Ground-state bootstrap of a tetrahedron of quartic oscillators

On the whole of ℝ⁴, with ħ = 1, H = 0.5p_x² + 0.25p_y² + 0.5p_z² + 0.5p_w² + V and
  V = (x² + y² + z² + w²) + (x⁴ + y⁴ + z⁴ + w⁴) + 0.5[(x − w)⁴ + (x − y)⁴ + (x − z)⁴ + (y − w)⁴ + (y − z)⁴ + (z − w)⁴].
Bound the ground energy E₀ on both sides.

Bounds, including derived ones, are rounded outwards (lower ones down, upper ones up). Widths, growth factors and percentages come from the printed numbers, and keep two significant digits.

Expanded, V = 2.5x⁴ − 2x³y − 2x³z − 2x³w + 3x²y² + 3x²z² + 3x²w² − 2xy³ − 2xz³ − 2xw³ + 2.5y⁴ − 2y³z − 2y³w + 3y²z² + 3y²w² − 2yz³ − 2yw³ + 2.5z⁴ − 2z³w + 3z²w² − 2zw³ + 2.5w⁴ + x² + y² + z² + w². The ground state is invariant under (x, y, z, w) → (−x, −y, −z, −w), (z, w) → (w, z) and (x, z) → (z, x). The partial derivatives of V are
  V_x = 10x³ − 6x²y − 6x²z − 6x²w + 6xy² + 6xz² + 6xw² − 2y³ − 2z³ − 2w³ + 2x
  V_y = −2x³ + 6x²y − 6xy² + 10y³ − 6y²z − 6y²w + 6yz² + 6yw² − 2z³ − 2w³ + 2y
  V_z = −2x³ + 6x²z − 6xz² − 2y³ + 6y²z − 6yz² + 10z³ − 6z²w + 6zw² − 2w³ + 2z
  V_w = −2x³ + 6x²w − 6xw² − 2y³ + 6y²w − 6yw² − 2z³ + 6z²w − 6zw² + 10w³ + 2w
Stationarity, ⟨[H, O]⟩ = 0, gives
  O = xp_x: ⟨p_x²⟩ = 10⟨x⁴⟩ − 6⟨x³y⟩ − 6⟨x³z⟩ − 6⟨x³w⟩ + 6⟨x²y²⟩ + 6⟨x²z²⟩ + 6⟨x²w²⟩ − 2⟨xy³⟩ − 2⟨xz³⟩ − 2⟨xw³⟩ + 2⟨x²⟩
  O = yp_y: ⟨p_y²⟩ = −4⟨x³y⟩ + 12⟨x²y²⟩ − 12⟨xy³⟩ + 20⟨y⁴⟩ − 12⟨y³z⟩ − 12⟨y³w⟩ + 12⟨y²z²⟩ + 12⟨y²w²⟩ − 4⟨yz³⟩ − 4⟨yw³⟩ + 4⟨y²⟩
  O = 0.5xp_y − yp_x: −⟨x⁴⟩ − 7⟨x³y⟩ + 3⟨x²y²⟩ + 6⟨x²yz⟩ + 6⟨x²yw⟩ − ⟨xy³⟩ − 3⟨xy²z⟩ − 3⟨xy²w⟩ − 3⟨xyz²⟩ − 3⟨xyw²⟩ − ⟨xz³⟩ − ⟨xw³⟩ + 2⟨y⁴⟩ + 2⟨yz³⟩ + 2⟨yw³⟩ − ⟨xy⟩ = 0
  O = 2yp_z − zp_y: −4⟨x³y⟩ + 2⟨x³z⟩ + 6⟨x²yz⟩ + 6⟨xy²z⟩ − 12⟨xyz²⟩ − 4⟨y⁴⟩ + 2⟨y³z⟩ − 6⟨y²z²⟩ + 6⟨y²zw⟩ + 14⟨yz³⟩ − 12⟨yz²w⟩ + 6⟨yzw²⟩ − 4⟨yw³⟩ + 2⟨z⁴⟩ + 2⟨zw³⟩ + 2⟨yz⟩ = 0
  O = 2yp_w − wp_y: −4⟨x³y⟩ + 2⟨x³w⟩ + 6⟨x²yw⟩ + 6⟨xy²w⟩ − 12⟨xyw²⟩ − 4⟨y⁴⟩ + 2⟨y³w⟩ + 6⟨y²zw⟩ − 6⟨y²w²⟩ − 4⟨yz³⟩ + 6⟨yz²w⟩ − 12⟨yzw²⟩ + 14⟨yw³⟩ + 2⟨z³w⟩ + 2⟨w⁴⟩ + 2⟨yw⟩ = 0
So E₀ = ⟨ε⟩, with ε = 7.5x⁴ − 6x³y − 6x³z − 6x³w + 9x²y² + 9x²z² + 9x²w² − 6xy³ − 6xz³ − 6xw³ + 7.5y⁴ − 6y³z − 6y³w + 9y²z² + 9y²w² − 6yz³ − 6yw³ + 7.5z⁴ − 6z³w + 9z²w² − 6zw³ + 7.5w⁴ + 2x² + 2y² + 2z² + 2w².

Every state has ⟨O†O⟩ ≥ 0, and the ground state also has ⟨O†[H, O]⟩ ≥ 0, as O cannot lower its energy. For O = ∂_x + W, with a polynomial W, these are ⟨P⟩ ≥ 0 and ⟨N⟩ ≥ 0, where
  P = xV_x + W² − W_x, N = ½V_xx − 2WV_x + 0.5W_x² + 0.25W_y² + 0.5W_z² + 0.5W_w², and likewise in the other variables, with their own ⟨p²⟩ from above as the first term of P.

From below:
  O = ∂_x + 2.5x − 0.2y − 0.2z − 0.2w: P₁ = 10x⁴ − 6x³y − 6x³z − 6x³w + 6x²y² + 6x²z² + 6x²w² − 2xy³ − 2xz³ − 2xw³ + 8.25x² − xy − xz − xw + 0.04y² + 0.08yz + 0.08yw + 0.04z² + 0.08zw + 0.04w² − 2.5
  O = ∂_y − 0.2x + 3.4y − 0.2z − 0.2w: P₂ = −4x³y + 12x²y² − 12xy³ + 20y⁴ − 12y³z − 12y³w + 12y²z² + 12y²w² − 4yz³ − 4yw³ + 0.04x² − 1.36xy + 0.08xz + 0.08xw + 15.56y² − 1.36yz − 1.36yw + 0.04z² + 0.08zw + 0.04w² − 3.4
  O = ∂_z − 0.2x − 0.2y + 2.5z − 0.2w: P₃ = −2x³z + 6x²z² − 6xz³ − 2y³z + 6y²z² − 6yz³ + 10z⁴ − 6z³w + 6z²w² − 2zw³ + 0.04x² + 0.08xy − xz + 0.08xw + 0.04y² − yz + 0.08yw + 8.25z² − zw + 0.04w² − 2.5
  O = ∂_w − 0.2x − 0.2y − 0.2z + 2.5w: P₄ = −2x³w + 6x²w² − 6xw³ − 2y³w + 6y²w² − 6yw³ − 2z³w + 6z²w² − 6zw³ + 10w⁴ + 0.04x² + 0.08xy + 0.08xz − xw + 0.04y² + 0.08yz − yw + 0.04z² − zw + 8.25w² − 2.5
  ε − 0.5P₁ − 0.25P₂ − 0.5P₃ − 0.5P₄ = 2.5x⁴ − 2x³y − 2x³z − 2x³w + 3x²y² + 3x²z² + 3x²w² − 2xy³ − 2xz³ − 2xw³ + 2.5y⁴ − 2y³z − 2y³w + 3y²z² + 3y²w² − 2yz³ − 2yw³ + 2.5z⁴ − 2z³w + 3z²w² − 2zw³ + 2.5w⁴ − 2.175x² + 0.76xy + 0.94xz + 0.94xw − 1.95y² + 0.76yz + 0.76yw − 2.175z² + 0.94zw − 2.175w² + 4.6
This is 3.75 plus a sum of squares, whose exact Gram matrix has size 11.
Hence E₀ ≥ 3.75.

Give weight 1 to x, y, z and w and weight 2 to each momentum. Both conditions, for all O up to a total weight, and stationarity, for products of two such O, form a semidefinite program in the moments. Its least and greatest ⟨H⟩ bound E₀, and its duals are checked exactly. The width between the bounds is relative to the zero-point energy, E₀ − min V ≈ 4.42.

constraints | free moments | lower | upper | width | seconds
⟨V⟩ with position moments only | 15 | 0 | none | — | 0.04
weight 2, without ⟨O†[H, O]⟩ ≥ 0 | 14 | 3.83 | none | — | 0.06
weight 2 (19 operators) | 14 | 3.83 | 5.27 | 0.33 | 0.1
weight 3 (55 operators) | 42 | 4.4151 | 4.468 | 0.012 | 0.6
weight 4 (140 operators) | 101 | 4.418251 | 4.41872 | 1.1×10⁻⁴ | 7

Trial states give E₀ ≤ 4.53 (Hartree product) and E₀ ≤ 4.418266 (15 oscillator states a variable). The bootstrap's upper bound passes the first at weight 3.

With constraints left out at weight 3, each bound's distance from the opposite end of the best interval, [4.418251, 4.418266], grows by the factor in brackets:

restriction | lower | upper
no O above weight 2 mixes three variables | 4.4150 (×1.0) | 4.468 (×1.0)
⟨O†O⟩ only without momenta | 2.19 (×700) | 5.22 (×16)
⟨O†[H, O]⟩ ≥ 0 only to weight 2, stationarity kept | 3.83 (×190) | 5.27 (×17)
no O of weight 3 acts on x, z or w | 3.91 (×160) | 5.18 (×15)
no O of weight 3 acts on y | 4.29 (×41) | 4.63 (×4.3)

The same constraints bound other means. The further columns are uncertified.

mean of | certified at weight 3 | a loose optimum at weight 2, without ⟨O†[H, O]⟩ ≥ 0 | Hartree product state
x² | [0.1744, 0.1781] | 0.21 | 0.16
y² | [0.1308, 0.1336] | 0.15 | 0.12
xy | [0.0194, 0.0213] | 0.017 | 0 within 10⁻⁴
zw | [0.0229, 0.0255] | 0.021 | 0 within 10⁻⁴
x⁴ | [0.0886, 0.0920] | 0.057 | 0.076
p_x² | [1.484, 1.506] | 1.25 | 1.53

O = 0.28x + y + 0.27z + 0.27w − 0.01x³ − 0.02x²y has zero mean, ⟨O[H, O]⟩ ≤ 0.3588 and ⟨O²⟩ ≥ 0.2121, so E₁ − E₀ ≤ 1.692 (diagonalization gives 1.671). The variance of x is at least 0.174, so the dipole sum rule makes its polarizability at least 4 × 0.174² ≥ 0.121. A Gaussian with variances 0.16, 0.12, 0.16 and 0.16 gives E₀ ≤ 4.552, above the best upper bound by 3.0% of the zero-point energy.